Confining the equilibrium size of ³Σ⁺ in two electrons on charges 5/2 and 1/2

Two electrons move in the continuum around fixed point charges: X(1) and X(2) are a distance R apart. In atomic units Ĥ = h₁ + h₂ + 1/r₁₂ + C/R, with h = −∇²/2 − (5/2)/r_X(1) − (1/2)/r_X(2). Here C/R is the centres' exact repulsion, so C is 1.25. The point group is C∞v, of whose rotations about the z axis only multiples of 45° are used to sort the states. E(R) is the lowest level in ³Σ⁺ (totally symmetric). Where is its minimum?

Bounds are rounded outwards (lower ones down, upper ones up), and each chord's constant term comes from its rounded slope. Gaps and the percentage come from the printed numbers, and the gaps are rounded up.

At each size, h is replaced by certified lower bounds on its levels, and 1/r₁₂ by the smaller (Q r₁₂ Q)⁻¹ on a set Q of orbital pairs. That is Bazley's lower bound on E, and it also gives a ρ below the next level. A normalized ψ of K correlated Gaussians gives the upper bound λ, with residual r = (Ĥ − λ)ψ. For a shift c that makes Ĥ + c positive, (Ĥ − E)(Ĥ − ρ)/(Ĥ + c) ≥ 0. This weighted form of Temple's inequality puts E within the gap μ(ρ + c)/(ρ − λ) of λ, for a certified μ ≥ ⟨r|(Ĥ + c)⁻¹|r⟩, rounded up far enough to cover the rounding of λ. An uncertified scan with a small basis locates the well and guides the choice of sizes. At R = 3.6, where ρ = −3.347 and c = 15.553:

K | λ | weighted gap
8 | −3.466 | 0.0139·12.206/0.119 ≤ 1.426
16 | −3.4758 | 0.00377·12.206/0.1288 ≤ 0.3573
32 | −3.4780 | 0.000556·12.206/0.1310 ≤ 0.0519
64 | −3.47835 | 5.63×10⁻⁵·12.206/0.13135 ≤ 0.00524
128 | −3.478373 | 7.22×10⁻⁶·12.206/0.131373 ≤ 0.000671
256 | −3.478376 | 1.14×10⁻⁶·12.206/0.131376 ≤ 0.000106

The well's lowest upper bound is U = −3.478376, at R = 3.6. Other sizes, each with its own c, can do with fewer Gaussians where they lie well above that:

R | Bazley | ρ | K | λ | weighted gap | best lower bound L | seconds
0.7 | −2.6255 | −2.563 | 8 | −2.597 | 0.0312·12.352/0.034 ≤ 11.335 | −2.6255 | 11
1.3 | −3.2138 | −3.056 | 8 | −3.187 | 0.0299·12.083/0.131 ≤ 2.758 | −3.2138 | 10
1.9 | −3.3940 | −3.208 | 16 | −3.3874 | 0.00577·12.035/0.1794 ≤ 0.3871 | −3.3940 | 9.7
2.35 | −3.4481 | −3.267 | 32 | −3.4441 | 0.000619·12.102/0.1771 ≤ 0.0423 | −3.4481 | 10
2.7 | −3.4670 | −3.298 | 128 | −3.464637 | 5.58×10⁻⁶·12.14/0.166637 ≤ 0.000407 | −3.465044 | 14
2.96 | −3.4747 | −3.315 | 128 | −3.472584 | 5.18×10⁻⁶·12.163/0.157584 ≤ 0.000400 | −3.472984 | 14
3.14 | −3.4775 | −3.325 | 256 | −3.4757645 | 1.23×10⁻⁶·12.177/0.1507645 ≤ 0.0000994 | −3.4758639 | 29
3.26 | −3.4792 | −3.332 | 256 | −3.477092 | 1.24×10⁻⁶·12.185/0.145092 ≤ 0.000105 | −3.477197 | 30
3.35 | −3.4797 | −3.336 | 256 | −3.477750 | 1.39×10⁻⁶·12.191/0.141750 ≤ 0.000120 | −3.477870 | 35
3.41 | −3.4797 | −3.339 | 256 | −3.478048 | 1.22×10⁻⁶·12.195/0.139048 ≤ 0.000107 | −3.478155 | 41
3.45 | −3.4801 | −3.341 | 256 | −3.4781918 | 1.10×10⁻⁶·12.197/0.1371918 ≤ 0.0000978 | −3.4782896 | 37
3.6 | −3.4803 | −3.347 | 256 | −3.478376 | 1.14×10⁻⁶·12.206/0.131376 ≤ 0.000106 | −3.478482 | 35
3.72 | −3.4802 | −3.352 | 256 | −3.478187 | 1.16×10⁻⁶·12.212/0.126187 ≤ 0.000113 | −3.478300 | 29
3.76 | −3.4803 | −3.354 | 256 | −3.478068 | 1.30×10⁻⁶·12.214/0.124068 ≤ 0.000128 | −3.478196 | 34
3.82 | −3.4800 | −3.356 | 256 | −3.477845 | 1.15×10⁻⁶·12.217/0.121845 ≤ 0.000116 | −3.477961 | 30
3.91 | −3.4792 | −3.359 | 256 | −3.477418 | 1.42×10⁻⁶·12.222/0.118418 ≤ 0.000147 | −3.477565 | 35
4.04 | −3.4788 | −3.363 | 256 | −3.476640 | 1.16×10⁻⁶·12.228/0.113640 ≤ 0.000125 | −3.476765 | 33
4.23 | −3.4773 | −3.369 | 256 | −3.475245 | 1.31×10⁻⁶·12.236/0.106245 ≤ 0.000151 | −3.475396 | 38
4.5 | −3.4752 | −3.375 | 256 | −3.472942 | 1.44×10⁻⁶·12.248/0.097942 ≤ 0.000181 | −3.473123 | 34
4.85 | −3.4722 | −3.382 | 128 | −3.469768 | 5.22×10⁻⁶·12.261/0.087768 ≤ 0.000730 | −3.470498 | 22
5.3 | −3.4685 | −3.389 | 128 | −3.465949 | 4.40×10⁻⁶·12.276/0.076949 ≤ 0.000702 | −3.466651 | 18
5.9 | −3.4646 | −3.395 | 128 | −3.462045 | 4.52×10⁻⁶·12.294/0.067045 ≤ 0.000829 | −3.462874 | 16
6.6 | −3.4634 | −3.399 | 128 | −3.459593 | 3.03×10⁻⁶·12.312/0.060593 ≤ 0.000616 | −3.460209 | 17
7.5 | −3.4642 | −3.403 | 128 | −3.459080 | 2.86×10⁻⁶·12.331/0.056080 ≤ 0.000629 | −3.459709 | 15
8.5 | −3.4645 | −3.403 | 128 | −3.460292 | 1.88×10⁻⁶·12.35/0.057292 ≤ 0.000406 | −3.460698 | 15
9.6 | −3.4656 | −3.405 | 64 | −3.46226 | 8.55×10⁻⁶·12.365/0.05726 ≤ 0.00185 | −3.46411 | 9.7

Scaling lengths by R turns R²Ĥ into a kinetic energy plus R times a fixed potential, so R²E is concave and lies above its chords. Between sizes a and b, R²(E − U) is therefore at least its own chord less |U|(R − a)(b − R). Give each size with L > U the reach w = R√((L − U)/|U|), rounded down. By Cauchy–Schwarz, E stays above U between two sizes whose reaches add up to more than the step between them:

R | L − U | w | w + next w, against the step
0.7 | 0.852876 | 0.346 | 0.704 > 0.6
1.3 | 0.264576 | 0.358 | 0.653 > 0.6
1.9 | 0.084376 | 0.295 | 0.514 > 0.45
2.35 | 0.030276 | 0.219 | 0.386 > 0.35
2.7 | 0.013332 | 0.167 | 0.283 > 0.26
2.96 | 0.005392 | 0.116 | 0.2003 > 0.18
3.14 | 0.0025121 | 0.0843 | 0.1443 > 0.12
3.26 | 0.001179 | 0.06 | 0.1004 > 0.09
3.35 | 0.000506 | 0.0404 | 0.0675 > 0.06
3.41 | 0.000221 | 0.0271 | 0.0442 > 0.04
3.45 | 0.0000864 | 0.0171 | —
3.6 | −0.000106 | no reach | —
3.72 | 0.000076 | 0.0173 | 0.0443 > 0.04
3.76 | 0.000180 | 0.027 | 0.0687 > 0.06
3.82 | 0.000415 | 0.0417 | 0.1014 > 0.09
3.91 | 0.000811 | 0.0597 | 0.1466 > 0.13
4.04 | 0.001611 | 0.0869 | 0.2099 > 0.19
4.23 | 0.002980 | 0.123 | 0.297 > 0.27
4.5 | 0.005253 | 0.174 | 0.404 > 0.35
4.85 | 0.007878 | 0.23 | 0.537 > 0.45
5.3 | 0.011725 | 0.307 | 0.7 > 0.6
5.9 | 0.015502 | 0.393 | 0.869 > 0.7
6.6 | 0.018167 | 0.476 | 1.025 > 0.9
7.5 | 0.018667 | 0.549 | 1.154 > 1
8.5 | 0.017678 | 0.605 | 1.219 > 1.1
9.6 | 0.014266 | 0.614 | —

For small R, uniting the centres and dropping the electrons' repulsion (1s 2s, charge 3) gives E ≥ −5.625 + 1.25/R, which is at least −3.13 up to R = 0.5. Its reach there is 0.158, and 0.504 > 0.2 joins it to R = 0.7. Over R ≤ 9.6, then, E is lowest between R = 3.45 and 3.72 (±3.8%), which proves a local minimum. The chords there, rounded down to R²E ≥ 43.257710 − 24.538566R and 46.508273 − 25.441500R, keep E above −3.47997 and −3.47933, so that minimum is in [−3.47997, −3.478376]. E is at least −3.459709 at R = 7.5 and down to −3.46226 or less at 9.6, so a barrier separates the well from the latter size. Scaling a trial function of kinetic energy T from its own size a gives E(R) ≤ T(a/R)² + (λ − T)(a/R). That is weakest between R = 6.6 and 7.5, where T = 3.4464 and 3.4632, and keeps E below −3.444 all the way. So the barrier is between 0.018667 and 0.03597 high. Bazley's bounds alone first exceed U at R = 3.14 and 4.23, going outwards.